Onsager's bound for 7 line charges in a round harmonic trap

7 classical line charges (or point vortices) move in a plane: 3 of kind A (charge q = 1, stiffness s = 1) and 4 of kind B (charge q = 2, stiffness s = 3). A pair at distance r has the energy −qq′ ln r, and the trap gives each particle qsρ²/2, where ρ is its distance from the centre. Enclose the lowest energy E₀.

Bounds are rounded outwards (lower ones down, upper ones up). Percentage gaps come from the printed bounds.

Onsager's idea is to smear each charge over a disc of radius a. By Newton's theorem that can only lower the repulsions, and it adds the self-energy q²(1/8 − ½ ln a). The result is a charged fluid, whose energy is convex in its density, so it can't lie below the fluid's equilibrium.

The fluid. A layer that encloses the charge y balances at ρ² = y/s, and adds (y/2)(1 − ln(y/s)) per unit charge, whose integral is y²(3/8 − ¼ ln(y/s)). Stiffer kinds lie inside, with empty gaps between them.
kind | y | ρ | energy
B | 0 to 8 | 0 to 1.633 | 8.3067
A | 8 to 11 | 2.828 to 3.317 | −17.8903
The total is −9.5836.

Smearing also raises a particle's trap energy by (1/4)qsa². The two costs are least at a² = q/s, when the disc has the fluid's density, and then total q²(3/8 − ½ ln a). The table uses the unrounded a.
kind | a | cost each | cost in all
A | 1 | 0.375 | 1.1250
B | 0.8165 | 1.905465 | 7.6219
Subtracting 8.7469 gives E₀ ≥ −18.34.

The best of 300 numerical descents gives −18.34 ≤ E₀ ≤ −16.94. Its particles lie at these ρ:
kind | fluid | crystal | 2a | median distance to the nearest particle of any kind
A | 2.83–3.32 | 3 at 2.96–2.99 | 2.00 | 2.20
B | 0.00–1.63 | 4 at 0.99–1.03 | 1.63 | 1.39

Overlapping discs account for 1.3% of the gap (uncertified, from unrounded values): 4 BB pairs within 1.63, the closest at 1.34. The rest is the smeared crystal's energy above the fluid's. Relative to Σq² = 19, the gap is 7.4%. Other shapes, each at its best size, do no better:
smearing | lower bound | gap
hollow rings | −19.25 | 12%
Gaussian clouds | −18.70 | 9.3%
discs of one radius, 0.839 | −18.38 | 7.6%